A sum of squares for a compass model on an infinite decorated chain of four sites per cell

Each site has a spin ½ with Pauli matrices X, Y, Z, and a string is a product of these. H is the sum of h over all shifts of the site numbers by multiples of 4. Enclose the ground-state energy per cell, e₀, for
  (a) h = −Y₁Y₃ − X₁X₄ − Z₂Z₃ − X₂X₇
  (b) h = −X₁X₃ − 3Z₁Z₄ − 3Y₂Y₃ − Z₂Z₇

Bounds are rounded outwards (lower ones down, upper ones up). Unless stated otherwise, percentages come from the rounded numbers as printed.

(a) Giving each term its own lowest eigenvalue, e₀ ≥ −4. The aim is to write the energy as a constant plus squares A†A, whose means cannot be negative. H is unchanged by shifts. Average the ground state over them, and write ≃ between operators that then have equal means. In A†A, two strings with real coefficients leave a cross term only if they commute, and a relative factor i reverses that. Take
  A₁ = 2 − Y₁Y₃ − 2X₁X₄
    A₁² = 9 − 4Y₁Y₃ − 8X₁X₄
  A₂ = 2X₂ − 3X₇ + iY₅Z₇ − 2iZ₆Y₇
    A₂†A₂ = 18 − 12X₂X₇ − 6Y₅Y₇ − 12Z₆Z₇ ≃ 18 − 12X₂X₇ − 6Y₁Y₃ − 12Z₂Z₃
Let W = 3A₁² + 2A₂†A₂, and compare it with the energy term by term:
operator | coefficient in W | in 24h
Y₁Y₃ | 3·(−4) + 2·(−6) = −24 | −24
X₁X₄ | 3·(−8) = −24 | −24
Z₂Z₃ | 2·(−12) = −24 | −24
X₂X₇ | 2·(−12) = −24 | −24
1 | 3·9 + 2·18 = 63 | 0
So 24h ≃ W − 63. As ⟨W⟩ ≥ 0, e₀ ≥ −21/8 = −2.625.

For an upper bound, take these blocks side by side (unnormalized, with Z = 1 on ↑), repeated every four sites:
  3|↑↑↑⟩ + |↑↑↓⟩ + 2|↑↓↑⟩ + 2|↑↓↓⟩ − 2|↓↑↑⟩ − 2|↓↑↓⟩ − |↓↓↑⟩ − 3|↓↓↓⟩ on sites 1, 2 and 3, with ⟨X₁⟩ = −8/9, ⟨X₂⟩ = 8/9, ⟨X₃⟩ = 7/9, ⟨Y₁Y₃⟩ = ⟨Z₂Z₃⟩ = 4/9
  |↑⟩ − |↓⟩ on site 4, with ⟨X₄⟩ = −1
A term's mean is the product of its parts' means in the blocks. This gives ⟨h⟩ = −4/9 − (−8/9)·(−1) − 4/9 − (8/9)·(7/9) = −200/81 ≤ −2.4691.

Hence −2.625 ≤ e₀ ≤ −2.4691, a gap of 6.3% of the trial energy's depth below the spectrum's mean (at 0). A ring of 12 sites gives −2.545 (uncertified). Of the unrounded lower bound's slack in that ring, in shares rounded to add up, the squares in turn hold 13%, 87%.

(b) Term by term, e₀ ≥ −8. Average as before. Take
  A₁ = 6 − 2Z₂Z₇ − X₅X₇ − 6Y₆Y₇
    A₁² = 77 − 24Z₂Z₇ − 12X₅X₇ − 72Y₆Y₇ ≃ 77 − 24Z₂Z₇ − 12X₁X₃ − 72Y₂Y₃
  A₂ = 6 − 6Z₁Z₄ + iY₁X₃Z₄
    A₂†A₂ = 73 − 72Z₁Z₄ − 12X₁X₃
Let W = A₁² + A₂†A₂:
operator | in W | in 24h
X₁X₃ | −12 − 12 = −24 | −24
Z₁Z₄ | −72 | −72
Y₂Y₃ | −72 | −72
Z₂Z₇ | −24 | −24
1 | 77 + 73 = 150 | 0
So 24h ≃ W − 150. Thus e₀ ≥ −25/4 = −6.25.

For an upper bound, start from the uniform mixture with Y₂Y₃ = Z₁Z₄ = 1, repeated every four sites. With c = cos θ and s = sin θ, U = exp(iθG/2) has U†PU = cP + i·sPG if P anticommutes with G. Apply U, with all its repeats, for
  G = X₁Y₂Z₃, c₁ = 40/41, s₁ = 9/41
Only products of the fixed strings have nonzero means in the starting state, so ⟨X₁X₃⟩ = s₁ = 9/41, ⟨Z₁Z₄⟩ = ⟨Y₂Y₃⟩ = c₁ = 40/41, ⟨Z₂Z₇⟩ = 0. This gives ⟨h⟩ = −9/41 − 3·(40/41) − 3·(40/41) = −249/41 ≤ −6.0731.

Hence −6.25 ≤ e₀ ≤ −6.0731, a gap of 2.9% of the trial energy's depth below the spectrum's mean (at 0). A ring of 12 sites gives −6.179. The squares hold 99%, 1%.